A two-dimensional donor in a disc with a magnetic field and a Robin wall: local-energy bounds

In effective atomic units, H = ½(−i∇ + A)² − 2/r acts in the 2D continuum region r < 1, with ∂ψ/∂r = −ψ at r = 1. The vector potential A_φ = r describes a uniform field B = 2. States go as e^(imφ). Bound E, the lowest level with m = 0, from both sides. Levels are counted within that sector.

Bounds are rounded outwards (lower ones down, upper ones up). Gaps come from the printed numbers.

Here ½(m/r + A_φ)² = ½r².

Put r = x and write the radial function as f(x). On 0 < x < 1,
  Hf = [−x f″ − f′ − (4 − x³)f]/(2x).
The boundary condition is f′(1) = −f(1). If f > 0 inside, E lies between the extremes of the local energy e = Hf/f (Barta). For e to stay finite, f needs f′(0) = −4f(0) (the cusp).

For f = a₀ + a₁x + a₂x² that means 4a₀ + a₁ = 0 and a₀ + 2a₁ + 3a₂ = 0, so f = 3 − 12x + 7x². It has a zero between 0 and 1/2, since f(1/2) = −5/4, and gives no bound.

Degree 7 allows:
  f = 33 − 132x + 261x² − 332x³ + 292x⁴ − 173x⁵ + 62x⁶ − 10x⁷,
  f′ = −132 + 522x − 996x² + 1168x³ − 865x⁴ + 372x⁵ − 70x⁶,
  f″ = 522 − 1992x + 3504x² − 3460x³ + 1860x⁴ − 420x⁵,
  2x·Hf = −516x + 1944x² − 3311x³ + 3025x⁴ − 1279x⁵ − 90x⁶ + 332x⁷ − 173x⁸ + 62x⁹ − 10x¹⁰,
  e = (−516 + 1944x − 3311x² + 3025x³ − 1279x⁴ − 90x⁵ + 332x⁶ − 173x⁷ + 62x⁸ − 10x⁹)/(66 − 264x + 522x² − 664x³ + 584x⁴ − 346x⁵ + 124x⁶ − 20x⁷).
Expand both polynomials in x^j(1 − x)^(9 − j):
j | numerator | denominator | ratio
0 | −516 | 66 | −7.818
1 | −2700 | 330 | −8.182
2 | −6335 | 786 | −8.060
3 | −9064 | 1142 | −7.937
4 | −8812 | 1094 | −8.055
5 | −5931 | 720 | −8.238
6 | −2683 | 330 | −8.130
7 | −807 | 102 | −7.912
8 | −162 | 20 | −8.100
9 | −16 | 2 | −8.000
The denominators are positive, so f has no other zero and e is a weighted mean of the ratios. Rows 5 and 0 prove −8.238 ≤ E ≤ −7.818. Subdivision sharpens that to −8.089 ≤ E ≤ −7.818, with e least near x = 0.66.

Degree 8 does better:
  f = 65 − 260x + 519x² − 683x³ + 655x⁴ − 465x⁵ + 234x⁶ − 74x⁷ + 11x⁸,
  f′ = −260 + 1038x − 2049x² + 2620x³ − 2325x⁴ + 1404x⁵ − 518x⁶ + 88x⁷,
  f″ = 1038 − 4098x + 7860x² − 9300x³ + 7020x⁴ − 3108x⁵ + 616x⁶,
  2x·Hf = −1036x + 4071x² − 7683x³ + 8745x⁴ − 6045x⁵ + 2007x⁶ + 247x⁷ − 509x⁸ + 234x⁹ − 74x¹⁰ + 11x¹¹,
  e = (−1036 + 4071x − 7683x² + 8745x³ − 6045x⁴ + 2007x⁵ + 247x⁶ − 509x⁷ + 234x⁸ − 74x⁹ + 11x¹⁰)/(130 − 520x + 1038x² − 1366x³ + 1310x⁴ − 930x⁵ + 468x⁶ − 148x⁷ + 22x⁸).
Expand both polynomials in x^j(1 − x)^(10 − j):
j | numerator | denominator | ratio
0 | −1036 | 130 | −7.969
1 | −6289 | 780 | −8.063
2 | −17664 | 2208 | −8.000
3 | −30483 | 3818 | −7.984
4 | −35550 | 4432 | −8.021
5 | −28992 | 3612 | −8.027
6 | −16742 | 2098 | −7.980
7 | −6880 | 862 | −7.981
8 | −1959 | 244 | −8.029
9 | −350 | 44 | −7.955
10 | −32 | 4 | −8.000
Rows 1 and 9, rounded outwards, prove −8.063 ≤ E ≤ −7.954. Subdivision sharpens that to −8.015 ≤ E ≤ −7.969, with e least near x = 0.21.

The next level in the sector is Δ ≈ 9.11 higher. Polynomials fitted to flatten e about a numerical solution's energy, checked exactly, give:
degree | lower | upper | gap/Δ | seconds
4 | −11.5 | −4.1 | 0.81 | 0.01
6 | −8.13 | −7.81 | 0.035 | 0.01
8 | −8.0106 | −8.0034 | 7.9e-4 | 0.02
10 | −8.00726 | −8.00714 | 1.3e-5 | 0.02
13 | −8.00719893 | −8.00719880 | 1.4e-8 | 0.03

At E ≈ −8.007 the eigenfunction's series begins 1 − 4x + 8.00x² − 10.7x³ + 10.7x⁴ − 8.72x⁵, and f/65 begins 1 − 4x + 7.98x² − 10.5x³ + 10.1x⁴ − 7.15x⁵. The printed f of degree 8 has ⟨r⟩ ≈ 0.2545, against 0.2544 for the eigenfunction (both uncertified). Its bounds are 0.0050 Δ apart, while its mean energy is only 1.4e-7 Δ above E (from unrounded values).

Local-energy bounds on the lowest level at five values of m:
m | lower | upper
1 | 0.9806 | 0.9807
0 | −8.0072 | −8.0071
−1 | −1.0194 | −1.0193
−2 | 1.7793 | 1.7794
−3 | 5.4314 | 5.4315
So E lies below every level of m = 1, −1, −2 and −3.